Searching for the best lower bound from a fixed number of operators: 8 electrons in 6 orbitals of the singlet [CH]S

The singlet CH₂S (SMILES [CH]S). Bond lengths in Å: C–S 1.64; C–H3 1.10. We keep 8 electrons in 6 localized RHF/6-31G orbitals, and freeze the other 16. Filled in the mean field: 1 = σ(C–H3), 2 = sp(S), 3 = π(C–S), 4 = sp(C). Empty: 5 = π*(C–S), 6 = σ*(C–H3).

Let a_p and b_p remove an up and a down electron from orbital p, and E_pq = a_p†a_q + b_p†b_q. Then H = Σ h_pq E_pq + ½ Σ (pq|rs) (E_pq E_rs − δ_qr E_ps) is defined by these rounded integrals, with h_pq = h_qp and (pq|rs) = (qp|rs) = (rs|pq). Any others are set to zero. That can drop small repulsion integrals, apart from their mean field, which we add to h. With that and the rounding, this H is only a model of the active space. Energies are in millihartree.
h11 = −3256, h22 = −2944, h33 = −2772, h44 = −2916, h55 = −2876, h66 = −2368, h12 = −3, h14 = −104, h16 = −313, h24 = 72, h35 = −150, h46 = −11
(11|11) = 690, (11|22) = 231, (11|33) = 276, (11|44) = 424, (11|55) = 465, (11|66) = 635, (22|22) = 587, (22|33) = 424, (22|44) = 220, (22|55) = 283, (22|66) = 226, (33|33) = 429, (33|44) = 286, (33|55) = 342, (33|66) = 272, (44|44) = 649, (44|55) = 508, (44|66) = 439, (55|55) = 542, (55|66) = 457, (66|66) = 632
(13|13) = 6, (14|14) = 20, (15|15) = 38, (16|16) = 159, (23|23) = 64, (24|24) = 2, (25|25) = 17, (34|34) = 9, (35|35) = 70, (36|36) = 3, (45|45) = 65, (46|46) = 34, (56|56) = 26
(11|12) = −16, (11|14) = 13, (11|16) = 2, (11|24) = −6, (11|26) = 4, (11|35) = 86, (11|46) = 44, (22|12) = 6, (22|14) = −9, (22|16) = 18, (22|24) = 2, (22|26) = −9, (22|35) = −85, (22|46) = −7, (33|14) = −6, (33|16) = 38, (33|24) = −6, (33|26) = −3, (33|35) = −47, (33|46) = −11, (44|12) = −2, (44|14) = 19, (44|16) = 111, (44|24) = −9, (44|26) = 6, (44|35) = 99, (44|46) = −22, (55|12) = −6, (55|14) = 19, (55|16) = 110, (55|24) = −9, (55|35) = 88, (55|46) = 2, (66|12) = −14, (66|14) = 6, (66|16) = −12, (66|24) = −7, (66|26) = 6, (66|35) = 84, (66|46) = 33
(12|16) = 2, (12|35) = −3, (12|46) = −2, (13|15) = 14, (13|34) = 3, (13|36) = 3, (13|45) = 9, (13|56) = 10, (14|16) = 19, (14|24) = 2, (14|35) = 9, (14|46) = 18, (15|23) = 4, (15|25) = −5, (15|34) = 9, (15|36) = 9, (15|45) = 28, (15|56) = 28, (16|24) = −2, (16|26) = −5, (16|35) = 30, (16|46) = −13, (23|25) = −32, (23|45) = 4, (23|56) = 2, (24|35) = −3, (24|46) = 3, (25|34) = −2, (25|45) = −6, (25|56) = −3, (26|35) = 2, (34|45) = 23, (34|56) = 6, (35|46) = 4, (36|45) = 5, (36|56) = 9, (45|56) = 19

E₀ is the lowest energy of this finite-basis H for 8 electrons with total spin 0. ⟨H⟩ is linear in the moments γ_pq = ⟨E_pq⟩ and Γ(pq|rs) = ⟨E_pq E_rs⟩ − δ_qr γ_ps, the spin-free one- and two-electron reduced density matrices (RDMs). As H is real, we can take the state to be real, with γ_pq = γ_qp and Γ(pq|rs) = Γ(rs|pq) = Γ(qp|sr). Minimizing ⟨H⟩ over all values of the moments that meet a chosen set of necessary conditions is a semidefinite program, and gives a lower bound (the variational 2-RDM method, or bootstrap).

Our operators are the excitations E_pq, the triplet excitations M_pq = √6 b_p†a_q, the singlet pairs S_pq = b_q a_p + b_p a_q, the triplet pairs T_pq = √6 a_q a_p, the hole pairs S† and T†, and c_p = √2 a_p and c†. The square roots only clear fractions. Averaging a state over all directions of its spin leaves γ and Γ unchanged, so we always do so, for trial states too. Then γ and Γ determine the averages of our operators' products. Normal ordering gives
⟨E_pq†E_rs⟩ = δ_pr γ_qs + Γ(qp|rs)
⟨M_pq†M_rs⟩ = 3δ_pr γ_qs − Γ(qp|rs) − 2Γ(qs|rp)
⟨S_pq†S_rs⟩ = Γ(pr|qs) + Γ(ps|qr)
For holes, add 2δ_pq w_rs + 2δ_rs w_pq − δ_ps w_rq − δ_rq w_ps to each Γ(pq|rs), where w = δ − γ.

The N-representability conditions that we impose are:
- Sum rules, two for the number of electrons and one for the total spin: Σ γ_pp = 8, Σ_r Γ(pq|rr) = 7γ_pq and Σ_r Γ(pr|rq) = −2γ_pq.
- Box bounds: 0 ≤ γ_pp ≤ 2, 0 ≤ Γ(pp|qq) ≤ 4, and any other γ is within ±1 and Γ within ±2.
- ⟨A†A⟩ ≥ 0 for each single operator A above.
- The square O†O has ⟨O†O⟩ ≥ 0 for every real combination O of the operators in a chosen basis, so that their moment matrix ⟨A†B⟩ is positive semidefinite. It has a block for each type of operator, and the constant 1 counts as type E. Complete blocks give the P (S, T), Q (S†, T†) and G (E, M) conditions.

This H is small enough to diagonalize, so we do that first. To make a trial state, we take the main kets of the exact lowest state, and optimize and round their amplitudes. This trial state, which we don't normalize, gives an upper bound. In its kets, pq creates the singlet pair a_p†b_q† + a_q†b_p†, and pp creates a_p†b_p†.
ψ = 200|11 22 33 44⟩ − 26|11 22 33 55⟩ − 18|22 33 44 66⟩ − 16|11 22 44 55⟩ + 6|11 22 35 44⟩ − 5|16 22 35 44⟩ − 5|22 33 44 55⟩ − 4|11 22 33 66⟩ + 3|14 22 33 55⟩ − 3|14 22 33 66⟩ + 3|22 33 55 66⟩ − 2|11 33 44 55⟩ − 2|15 22 36 44⟩ + 2|22 44 55 66⟩ + |16 22 44 55⟩
Its energy is U ≈ −14213.081, and its correlation energy, counted from its first ket, is 34. The orbitals hold 1.98, 2.00, 1.98, 1.97, 0.05 and 0.02 electrons. By the gap we mean U minus the lower bound, and by a gain or loss a rise or fall of the lower bound. We also solve with complete blocks beforehand, and use that bound and E₀ to judge our progress and decide when to stop.

We start with the operators that come nearest to annihilating ψ, those whose ⟨A†A⟩ in ψ is under 0.5 times its average over all states with this number and spin:
Block E: all but the constant, E11, E22, E33, E44, E51, E52, E53, E54, E61, E62, E63 and E64
Block M: all but M51, M52, M53, M54, M61, M62, M63 and M64
Block S: S15, S16, S25, S26, S35, S36, S45, S46, S55, S56, S66
Block S†: all but S55†, S56† and S66†
Block T: all but T12, T13, T14, T23, T24 and T34
Block T†: all but T56†
Block c: c5, c6
Block c†: all but c5† and c6†
The bound is then −15387.

We may add 8 operators, and want the smallest gap. We first choose them greedily. At each step we look for single operators or small groups that would rule out the current minimizer, and shortlist them, mainly by cheap estimates that use ψ. We try each candidate by solving again, and keep the one that raises the bound most per operator. Those that we show or work through are picked afterwards: the winner, and a sample that favours large gains and violations. Choices are made before rounding, and ties or very near ties are broken arbitrarily. Gains, losses and computed bounds follow from the rounded gaps, so a very small gain or loss shows as zero. Moments, matrix entries, weights and other diagnostics are each rounded from unrounded values, so they can disagree in the last digits, or show as zero when small. Numbers are computed in floating point unless they are called proved. Proved bounds are rounded outwards, and the windows between them come from the printed numbers, as do percentages. By the minimizer we mean the optimal moments, taken near their analytic centre if they aren't unique.

The dual solution is a certificate: it writes ⟨H⟩ as the bound plus nonnegative terms, such as weighted squares. A term's slack is its value in ψ, so the slacks add up to the gap and show where the bound, or ψ, falls short. In a tight certificate, an operator's square can therefore have a large weight only if the operator nearly annihilates ψ. A certificate's split into squares isn't unique, so squares that we quote in different places can come from different splits.

Step 1. The gap is 1174. We try 29 candidates, and show 8.
Slack in each block or other part of the certificate, leaving out any that rounds to zero: box bounds 1144, single operators 7, E 4, M 4, S 2, S† 10, T 1, T† 2.
Terms with most slack, taking at most one from each block: 159(2 + Γ(16|16)) has 290; 70(2 + Γ(35|35)) has 129.
(a) The minimizer has Γ(15|25) = 2 (0.00 in ψ; coefficient −10 in ⟨H⟩, counting every term with this moment) and Γ(15|15) = −2 (−0.05 in ψ; coefficient 38 in ⟨H⟩). For A = S11†, B = S12† and C = S55†,
⟨A†A⟩ = 4 − 4γ11 + 2Γ(11|11) = 0
⟨A†B⟩ = −2γ12 + 2Γ(11|12) = 0, ⟨B†B⟩ = 2 − γ11 − γ22 + Γ(11|22) + Γ(12|21) = 0
⟨A†C⟩ = 2Γ(15|15) = −4, ⟨B†C⟩ = 2Γ(15|25) = 4, ⟨C†C⟩ = 4 − 4γ55 + 2Γ(55|55) = 4
So O = A − B + C has ⟨O†O⟩ = −12, against 3.7 in ψ.
Adding S55† would constrain Γ(35|35), Γ(45|45), Γ(15|45), Γ(15|15) and 3 more, whose box-bound terms have slack 129 + 114 + 110 + 74 + 78 = 505. It gains 523.
(b) The minimizer has Γ(16|26) = 2 (0.00 in ψ; coefficient −10 in ⟨H⟩), Γ(16|16) = −2 (−0.18 in ψ; coefficient 159 in ⟨H⟩), γ11 = 2, γ66 = 0, Γ(16|61) = 0, Γ(16|62) = 0 and Γ(26|62) = 0. For O = E16 − E26 + E61,
⟨O†O⟩ = [γ66 + Γ(16|61)] + [γ66 + Γ(26|62)] + [γ11 + Γ(16|61)] − 2Γ(16|62) + 2Γ(16|16) − 2Γ(16|26) = 0.00 + 0.00 + 2.00 + 0.00 − 4.00 − 4.00 = −6.00, against 1.6 in ψ.
Adding E61 would constrain Γ(16|16), Γ(16|35), Γ(16|46) and Γ(16|26), whose box-bound terms have slack 290 + 115 + 51 + 20 = 476. It gains 477.
Gains from other candidates: E51 → 235; M54 → 283; M61 → 428; M64 → 152; S56† → 111; S66† → 438.
We keep S55†, which puts a singlet pair into π*(C–S). To see why S44† and S55† go together, note that S44†|11 22 33 55⟩ = S55†|11 22 33 44⟩. These kets have amplitudes −26 and 200 in ψ, so they cancel in S44† + 0.13 S55†. Its square averages to 0.0016 in ψ, against 0.068 for S44† alone. The new certificate has S55† in the square of S33† + 0.93 S44† + 0.8 S14† + 0.24 S55† + …, with weight 72, and its cross terms with S55† supply all of the coefficient 70 of Γ(35|35) in ⟨H⟩.

Step 2. The gap is 651. We try 27 candidates.
Terms with most slack: 159(2 + Γ(16|16)) has 290; 60(2 + Γ(16|35)) has 115.
The off-diagonal moments that lower the minimizer's energy most, relative to ψ, are Γ(16|44) = −2 (−0.01 in ψ; coefficient 222 in ⟨H⟩), Γ(16|16) = −2 (−0.18 in ψ; coefficient 159 in ⟨H⟩), Γ(16|33) = −1.99 (0.00 in ψ; coefficient 76 in ⟨H⟩) and Γ(16|35) = −2 (−0.08 in ψ; coefficient 60 in ⟨H⟩).
As a check, we then solve for each operator not yet in block E, with these gains: the constant → 4; E11 → 4; E22 → 4; E33 → 4; E44 → 4; E51 → 39; E52 → 0; E53 → 138; E54 → 20; E61 → 465; E62 → 31; E63 → 62; E64 → 134.
And for each not yet in block M: M51 → 127; M52 → 4; M53 → 83; M54 → 24; M61 → 420; M62 → 24; M63 → 155; M64 → 150.
And for each not yet in block S: S11 → 296; S12 → 24; S13 → 75; S14 → 55; S22 → 0; S23 → 0; S24 → 0; S33 → 6; S34 → 32; S44 → 67.
And for each not yet in block S†: S56† → 107; S66† → 438.
And for each not yet in block T: T12 → 4; T13 → 4; T14 → 4; T23 → 0; T24 → 0; T34 → 0.
And for each not yet in block T†: T56† → 4.
And for each not yet in block c: c1 → 4; c2 → 0; c3 → 0; c4 → 0.
The best of these is also the best of our candidates. We keep E61, which moves an electron from σ(C–H3) to σ*(C–H3). The new certificate has E61 in the square of E16 + 0.38 E35 + 0.26 E61 − 0.16 E46 + …, with weight 304, and its cross terms with E61 supply all of the coefficient 159 of Γ(16|16) in ⟨H⟩.

In tables, O combines the new operators, and perhaps some already in the basis, so that its square has a negative average at the minimizer.

Step 3. The gap is 185.7. We try 26 candidates, and show 10.
Terms with most slack: 34(2 + Γ(46|46)) has 67; 18(2 + Γ(15|36)) has 36.
Off the diagonal, the energy is lowered most by Γ(46|46) = −2 (−0.04 in ψ; coefficient 34 in ⟨H⟩), Γ(16|44) = −0.19 (−0.01 in ψ; coefficient 222 in ⟨H⟩), Γ(15|36) = −2 (0.01 in ψ; coefficient 18 in ⟨H⟩) and Γ(16|16) = −0.36 (−0.18 in ψ; coefficient 159 in ⟨H⟩).
The minimizer has Γ(36|36) = −2 (0.00 in ψ; coefficient 3 in ⟨H⟩) and Γ(35|46) = −2 (0.00 in ψ; coefficient 8 in ⟨H⟩). For A = M36, B = M45 and C = M63,
⟨A†A⟩ = 3γ66 − 2Γ(33|66) − Γ(36|63) = 0.01
⟨A†B⟩ = −2Γ(34|56) − Γ(36|54) = 0.00, ⟨B†B⟩ = 3γ55 − 2Γ(44|55) − Γ(45|54) = 0.15
⟨A†C⟩ = −3Γ(36|36) = 6, ⟨B†C⟩ = −2Γ(35|46) − Γ(36|45) = 6, ⟨C†C⟩ = 3γ33 − 2Γ(33|66) − Γ(36|63) = 5.69
So O = A + B − C has ⟨O†O⟩ = −18, against 6.0 in ψ.
Adding M63 would constrain Γ(15|36), Γ(36|45), Γ(35|46), Γ(26|35) and Γ(36|36), whose box-bound terms have slack 36 + 20 + 16 + 8 + 6 = 86. It gains 68.4.
Other candidates:
add | O | ⟨O†O⟩ | in ψ | gain
E63 | E15 + E36 + E63 | −6.1 | 2.0 | 57.5
E64 | E46 + 0.6 E64 | −1.7 | 0.66 | 77.4
M53 | M46 − 0.6 M53 | −5.2 | 2.1 | 66.1
M61 | M35 − 0.5 M61 | −2.8 | 1.5 | 44.8
M64 | M46 − 0.6 M64 | −5.1 | 2.0 | 94.8
S13 | S56 + 0.7 S13 | −2.4 | 0.87 | 37.5
S44 | S66 + 0.6 S44 | −3.4 | 1.4 | 64.0
S66† | S33† + 0.6 S66† | −3.3 | 1.4 | 82.8
T13, T23 | T56 − 0.3 T23 + 0.2 T13 | −1.1 | 0.81 | 16.9
We keep M64, which moves an electron from sp(C) to σ*(C–H3) and flips its spin.

Steps 4 to 8, showing only what we keep:
step | gap | add | O | ⟨O†O⟩ | in ψ | gain
4 | 90.9 | M63 | M36 − 0.6 M63 | −5.1 | 2.1 | 49.0
5 | 41.9 | S66† | S11† + 0.2 S66† | −0.20 | 0.050 | 15.2
6 | 26.66 | S56† | S23† − 0.4 S56† | −0.50 | 0.31 | 9.34
7 | 17.32 | E53 | E16 − 0.9 E46 + 0.3 E53 | −0.12 | 0.16 | 7.15
8 | 10.17 | S11 | S66 + 0.1 S11 | −0.018 | 0.0038 | 1.56

With 8 operators added, the bound is −14221.69 and the gap is 8.61.

Later choices can make earlier ones redundant, so we next try swaps. We take out each of the added operators in turn, try up to 20 likely others in its place, and list the best of them. For up to seven rounds we make the best swap, unless it gains very little. After the first round, a table may show only the best swap and a random sample of the others.

Swap 1. The gap is 8.61.
Slack by part: E 1.9, M 2.8, S 0.6, S† 2.7, T† 0.6.
Terms with most slack: the square of M14 − 0.86 M11 − 0.81 M66 − 0.56 M24 + … with weight 31 has 1.1; the square of S11† + 0.56 S44† − 0.34 S16† − 0.3 S12† + … with weight 106 has 0.9; the square of E16 − 0.4 E46 + 0.19 E41 − 0.18 E14 + … with weight 207 has 0.9.
take out | gap without it | put in | gap then
E53 | 16.03 | E33 | 14.68
E61 | 16.07 | M61 | 14.52
M63 | 8.66 | S44 | 7.73
M64 | 9.44 | S44 | 7.77
S11 | 10.17 | M61 | 9.01
S55† | 335 | M54 | 86.8
S56† | 17.89 | M61 | 11.42
S66† | 17.97 | S44 | 14.39
Without M63, the minimizer has Γ(46|46) = −0.113 (−0.04 in ψ; coefficient 34 in ⟨H⟩), Γ(56|56) = −0.003 (0.008 in ψ; coefficient 26 in ⟨H⟩), Γ(16|16) = −0.214 (−0.18 in ψ; coefficient 159 in ⟨H⟩), Γ(11|11) = 1.97, Γ(14|14) = 0.02, Γ(15|15) = −0.05, Γ(44|44) = 1.94, Γ(45|45) = −0.26, Γ(55|55) = 0.070 and Γ(66|66) = 0.025. For O = S66 + 0.5 S55 + 0.1 S11 + 0.1 S44,
⟨O†O⟩ = 2Γ(66|66) + 0.5Γ(55|55) + 0.02Γ(11|11) + 0.02Γ(44|44) + 2Γ(56|56) + 0.4Γ(16|16) + 0.4Γ(46|46) + 0.2Γ(15|15) + 0.2Γ(45|45) + 0.04Γ(14|14) = 0.163 (diagonal) − 0.198 (cross terms) = −0.035, against 0.0083 in ψ.
We swap M63 for S44.

Swap 2. The gap is 7.73.
take out | gap without it | put in | gap then
E53 | 23.51 | T56† | 14.13
M64 | 7.81 | E64 | 7.18
S11 | 10.12 | M61 | 8.95
S44 | 8.66 | M61 | 7.87
S55† | 222.5 | M54 | 83.7
Without M64, the minimizer has Γ(16|46) = 0.07 (0.03 in ψ; coefficient −26 in ⟨H⟩) and Γ(16|16) = −0.210 (−0.179 in ψ; coefficient 159 in ⟨H⟩). For A = E16, B = E46, C = E61 and D = E64,
⟨A†A⟩ = γ66 + Γ(16|61) = 0.0292
⟨A†B⟩ = Γ(16|64) = −0.0034, ⟨B†B⟩ = γ66 + Γ(46|64) = 0.0108
⟨A†C⟩ = Γ(16|16) = −0.210, ⟨B†C⟩ = Γ(16|46) = 0.069, ⟨C†C⟩ = γ11 + Γ(16|61) = 1.97
⟨A†D⟩ = Γ(16|46) = 0.069, ⟨B†D⟩ = Γ(46|46) = −0.080, ⟨C†D⟩ = γ14 + Γ(16|64) = 0.00, ⟨D†D⟩ = γ44 + Γ(46|64) = 1.93
So O = A − B + 0.14C − 0.07D has ⟨O†O⟩ = −0.0041, against 0.0084 in ψ.
We swap M64 for E64.

Swap 3. The gap is 7.18.
take out | gap without it | put in | gap then
E53 | 22.89 | T56† | 13.82
E61 | 14.19 | S14 | 13.48
E64 | 7.81 | S14 | 7.32
S11 | 9.86 | M61 | 9.19
S44 | 8.24 | M61 | 7.81
S55† | 222.5 | M54 | 83.4
S56† | 63.6 | M53 | 10.05
S66† | 20.13 | S33 | 13.91
These swaps would gain very little, if anything, so we stop.

A greedy search favours the blocks that it has already opened. So for each block that lacks more than 6 operators at the start, we also try filling it first, and using the others only once it stops gaining. In both stages we undo any last steps that gain little per operator. These are the operators picked, with the gap after each:
Block E first: E61 → 697; E54 → 434; E53 → 284.5; E51 → 160.3; E64 → 102.4; E52 → 69.1; E63 → 63.0; E44 → 61.4.
Block M first: M61 → 746; M51 → 459; M54 → 290.3; M53 → 156.3; M64 → 90.8; M52 → 49.3; M63 → 41.2; S55† → 29.16.
Block S first: S11 → 801; S44 → 621; S14 → 463; S33 → 329; S13 → 260.1; S12 → 220.3; S22 → 187.3; S34 → 155.7.
We also try a beam search, with a tighter shortlist. It extends each basis by only its most promising candidates, and keeps the best four such bases of each size, counting those with equal gaps as one. It picks these, with the gap after each: S55† → 651; S66† → 212.8; E53 → 79.7; S56† → 20.93; E61 → 11.37; E11, E44 and E64 → 6.88.

We can also work downwards, by completing blocks and then repeatedly dropping the new operators that the certificate needs least, until few enough are left:
blocks completed | new operators | gap with them all | left after pruning | gap
all | 47 | 3.15 | E11, E44, E53, E61, E64, S55†, S56†, S66† | 6.88
We also try completing block E or block S, but even that doesn't beat the greedy choice, so we don't prune them.

The best choice that we kept is E11, E44, E53, E61, E64, S55†, S56† and S66†, with a gap of 6.88 against the greedy 8.61. It has 5 operators in common with the greedy choice.

Completing every block, which gives all of P, Q and G, would leave a gap of 3.15. Adding the T1 and T2 conditions as well, ⟨O†O + OO†⟩ ≥ 0 for every cubic O, would leave 0.506.

The sum-of-squares certificate for the conditions that we chose, rounded to rational numbers and verified in exact arithmetic, proves E₀ ≥ −14219.97. These are some of its main squares:
weight | operator | slack
339 | E16 − 0.26 E66 + 0.17 E44 − 0.16 E11 + … | 0.8
174 | S11† + 0.17 S44† + 0.12 S66† − 0.09 S14† + … | 0.5
140 | S33† − 0.37 S35† + 0.1 S14† + 0.09 S55† + … | 0.1
95 | M11 + 0.44 M66 + 0.34 M33 − 0.29 M14 + … | 0.3
88 | S14† + 0.88 S44† + 0.35 S16† + 0.26 S35† + … | 0.6
63 | E35 + 0.46 E66 − 0.38 E24 − 0.29 E44 + … | 0.4
The sum E11 + E66 counts the electrons in σ(C–H3) and σ*(C–H3) together, and that number fluctuates much less than its parts: its variance is 0.0048 in ψ, against 0.037 for E66 alone.
Note that S11†|22 33 44 66⟩ = S66†|11 22 33 44⟩. These kets have amplitudes −18 and 200 in ψ, so they cancel in S11† + 0.09 S66†. Its square averages to 0.0026 in ψ, against 0.035 for S11† alone.
Note that S33†|11 22 44 55⟩ = S55†|11 22 33 44⟩. These kets have amplitudes −16 and 200 in ψ, so they cancel in S33† + 0.08 S55†. Its square averages to 0.00024 in ψ, against 0.025 for S33† alone.

With the trial state, we have proved −14219.97 ≤ E₀ ≤ −14213.08, a window of 6.89, or 20% of ψ's correlation energy. Our earlier diagonalization gave E₀ ≈ −14213.58, so the lower bound is off by 6.39 and the upper by 0.50.